A one-dimensional cluster A₂B with contact forces

The real line holds two bosons A of mass 4 and one particle B of mass 9. H = Σpᵢ²/2mᵢ + Σgᵢⱼδ(xᵢ − xⱼ) over three pairs (ħ = 1), where g(AA) = −1 and g(AB) = −1. Is A₂B stable, and where is the bottom E of its spectrum?

Decimal bounds, including those on the margin of stability, are rounded outwards (lower ones down, upper ones up). Percentages come from the printed bounds.

A pair of reduced mass μ has the cusp exp(−κ|x|), with κ = −μg: κ(AA) = 1 × 2 = 2 and κ(AB) = 1 × 36/13 = 36/13. So A₂ is bound at −½ × 2 × 1 = −1 and AB is bound at −½ × 36/13 × 1 = −18/13.

Hall–Post: the internal kinetic energy is the sum of the pairs' relative ones with weights (mᵢ + mⱼ)/17, and each weight divides that pair's energy. That gives E ≥ −1/(8/17) − 2 × (18/13)/(13/17) = −7769/1352 ≥ −5.7464.

Barta: E is at least the least Hψ/ψ of any positive ψ. The product ψ of the three cusps cancels every δ, and decays in each gap at the rate a = Σκ of the pairs spanning it. With vᵢ = −∂ᵢ ln ψ/mᵢ, the two orderings up to reflection have
ordering | a | v | Hψ/ψ = −Σ½mv² | probability
AAB | 62/13, 72/13 | −31/26, −5/26, 8/13 | −961/338 − 25/338 − 288/169 = −781/169 | 31/49
ABA | 62/13, 62/13 | −31/26, 0, 31/26 | −961/338 − 961/338 = −961/169 | 18/49
The least value, in ABA, proves E ≥ −961/169 ≥ −5.6864. The probabilities go as 1/Πa, halved for ABA with no separate mirror image, and averaging gives E ≤ −3193/637 ≤ −5.0125.

The v need not be a gradient. Squaring ∂ᵢ + mᵢvᵢ proves E ≥ −max Σ½mv² whenever the separation speeds of two neighbours, before and after their exchange, add up to at least −2g: 2 for AA and 2 for AB. The optimum rounds to this, with v reversed and negated in mirror images.
ordering | v | Σ½mv²
AAB | −1.23, −0.23, 0.65 | 5.03285
ABA | −1.12, 0, 1.12 | 5.0176
In AAB, for instance, AA has 2 × 1 = 2 and AB has 0.88 + 1.12 = 2 with ABA. Hence E ≥ −5.03285.

For an upper bound, let the rate in a gap depend freely on the two groups that it separates: a = 4.7 for A–AB and 5.7 for B–A₂.
ordering | probability | v | Σ½mv² | contacts Σga
AAB | 0.6225 | −1.175, −0.25, 19/30 | 4.691 | −4.7 − 5.7 = −10.4
ABA | 0.3775 | −1.175, 0, 1.175 | 5.523 | −4.7 − 4.7 = −9.4
The unrounded entries give E ≤ −5.0174, and sums of 3, 8 and 24 such functions, with identical particles told apart and then symmetrized, give −5.0203, −5.0210 and −5.0213 (0.61 s).

Against E ≤ −5.0213, relative gaps are 14% for Hall–Post, 13% for Barta and 0.11% for the unrounded v, whose bound is −5.0269 (6 ms). Uncertified, the optimum's multipliers (and the trial state) give probability 0.606 (0.616) to AAB and 0.394 (0.384) to ABA, while ⟨δ⟩ is 2.98 (2.95) for AA and 3.54 (3.54) for AB.

Thresholds are −18/13 for A + AB and −1 for B + A₂. So A₂B is stable, by at least 3.6366 and at most 3.6423, against A + AB.